Bounds without integrals for a cosh-type well in four-dimensional hyperbolic space

(a) A particle in four-dimensional hyperbolic space of curvature −1 has H = −∇² + V with V = (1/4) cosh⁴r (ħ²/2m = 1), where r is the distance from a fixed point. E₀ is its lowest energy. Enclose E₀ between the extremes of local energies.
(b) As in (a), with V = cosh⁴r.
(c) As in (a), with V = 2 cosh⁴r.

Bounds are rounded outwards (lower ones down, upper ones up). Gaps and percentages come from the rounded numbers as printed.

(a) The ground state has no node, so work among radial states. Here ∇²ψ = ψ″ + 3ψ′ coth r, with weight sinh³r. Put y = sech²r ∈ (0, 1], so that y′ = −2y tanh r, tanh²r = 1 − y and V = 1/(4y²).

The positive function φ = exp(−∫W dr) has the local energy U = Hφ/φ = V + div W − W², where div W = W′ + 3W coth r. Barta's inequality gives E₀ ≥ inf U. If φ has finite energy, its energy is an average of U, so E₀ ≤ sup U too.

With W = (a/y + b) tanh r, U = (1/4 − a²)/y² + (a² − 2ab + 5a)/y + 2ab − b² − a + 3b + (b² + b)y, and inf U is largest near a = 0.500 and b = 1.82. For W = (1/(2y) + 7/4) tanh r,
  div W = 5/(2y) + 19/4 + 7y/4 and W² = 1/(4y²) + 3/(2y) + 21/16 − 49y/16
  U = 1/y + 55/16 + 77y/16
  y(U − 125/16) = 1 − 35y/8 + 77y²/16 = (77/16)(y − 5/11)² + 1/176 ≥ 0
so E₀ ≥ 125/16 > 7.81.

The same form can make sup U small instead. For W = (7/(10y) + 7/5) tanh r,
  div W = 7/(2y) + 7/2 + 7y/5 and W² = 49/(100y²) + 147/(100y) − 49y/25
  U = −6/(25y²) + 203/(100y) + 7/2 + 84y/25
  y²(173/20 − U) = 6/25 − 203y/100 + 103y²/20 − 84y³/25 = (1 − y)[(84/25)(y − 179/672)² + 43/26880] ≥ 0
so E₀ ≤ 173/20 = 8.65. Here W → ∞ as r → ∞, so φ is normalizable.

With W = (a/y + b + ky) tanh r, U = (1/4 − a²)/y² + (a² − 2ab + 5a)/y + 2ab − 2ak − b² − a + 3b + (2ak + b² − 2bk + b + k)y + (2bk − k² + 3k)y² + k²y³, and inf U is largest near a = 0.500, b = 2.14 and k = −0.665. For W = (1/(2y) + 21/10 − 3y/5) tanh r,
  div W = 5/(2y) + 29/5 + 3y/2 − 9y²/5 and W² = 1/(4y²) + 37/(20y) + 171/100 − 633y/100 + 72y²/25 − 9y³/25
  U = 13/(20y) + 409/100 + 783y/100 − 117y²/25 + 9y³/25
  y(U − 81/10) = 13/20 − 401y/100 + 783y²/100 − 117y³/25 + 9y⁴/25 = (y − 3/8)²[(1 − y)(81/20 − 9y/25) + 23/64] + (1/16)(y − 53/80)² + 1/400 ≥ 0
so E₀ ≥ 81/10 = 8.1.

So 8.10 ≤ E₀ ≤ 8.65, a gap of 6.8% of the zero-point energy (8.06). Numerically (uncertified) E₀ ≈ 8.309. On the same scale the lower bounds 7.81 and 8.10 miss it by 6.2% and 2.6%, and the upper by 4.2%.

(b) Put y = sech²r ∈ (0, 1], so that y′ = −2y tanh r, tanh²r = 1 − y and V = 1/y².

With W = (a/y + b) tanh r, U = (1 − a²)/y² + (a² − 2ab + 5a)/y + 2ab − b² − a + 3b + (b² + b)y, and inf U is largest near a = 1.00 and b = 2.06. For W = (1/y + 2) tanh r,
  div W = 5/y + 5 + 2y and W² = 1/y² + 3/y − 4y
  U = 2/y + 5 + 6y
  y(U − 83/7) = 2 − 48y/7 + 6y² = 6(y − 4/7)² + 2/49 ≥ 0
so E₀ ≥ 83/7 > 11.85.

The same form can make sup U small instead. For W = (33/(25y) + 39/25) tanh r,
  div W = 33/(5y) + 84/25 + 39y/25 and W² = 1089/(625y²) + 297/(125y) − 1053/625 − 1521y/625
  U = −464/(625y²) + 528/(125y) + 3153/625 + 2496y/625
  y²(63/5 − U) = 464/625 − 528y/125 + 4722y²/625 − 2496y³/625 = (y − 5/12)²(2642/625 − 2496y/625) + (383/45000 − y/125) ≥ 0
so E₀ ≤ 63/5 = 12.6. Here W → ∞ as r → ∞, so φ is normalizable.

So 11.85 ≤ E₀ ≤ 12.60, a gap of 6.6% of the zero-point energy (11.4). Numerically (uncertified) E₀ ≈ 12.350. On the same scale the lower bound misses it by 4.4%, and the upper by 2.2%.

(c) Put y = sech²r ∈ (0, 1], so that y′ = −2y tanh r, tanh²r = 1 − y and V = 2/y².

With W = (a/y + b) tanh r, U = (2 − a²)/y² + (a² − 2ab + 5a)/y + 2ab − b² − a + 3b + (b² + b)y, and inf U is largest near a = 1.41 and b = 2.25. For W = (11/(8y) + 9/4) tanh r,
  div W = 55/(8y) + 43/8 + 9y/4 and W² = 121/(64y²) + 275/(64y) − 9/8 − 81y/16
  U = 7/(64y²) + 165/(64y) + 13/2 + 117y/16
  y²(U − 77/5) = 7/64 + 165y/64 − 89y²/10 + 117y³/16 = (y − 5/8)²(77/320 + 117y/16) + 63/4096 + 23y/1024 ≥ 0
so E₀ ≥ 77/5 = 15.4.

The same form can make sup U small instead. For W = (9/(5y) + 43/25) tanh r,
  div W = 9/y + 84/25 + 43y/25 and W² = 81/(25y²) + 369/(125y) − 2021/625 − 1849y/625
  U = −31/(25y²) + 756/(125y) + 4121/625 + 2924y/625
  y²(402/25 − U) = 31/25 − 756y/125 + 5929y²/625 − 2924y³/625 = (1 − y)[(2924/625)(y − 3005/5848)² + 55/11696] ≥ 0
so E₀ ≤ 402/25 = 16.08. Here W → ∞ as r → ∞, so φ is normalizable.

So 15.40 ≤ E₀ ≤ 16.08, a gap of 4.9% of the zero-point energy (13.9). Numerically (uncertified) E₀ ≈ 15.911. On the same scale the lower bound misses it by 3.7%, and the upper by 1.2%.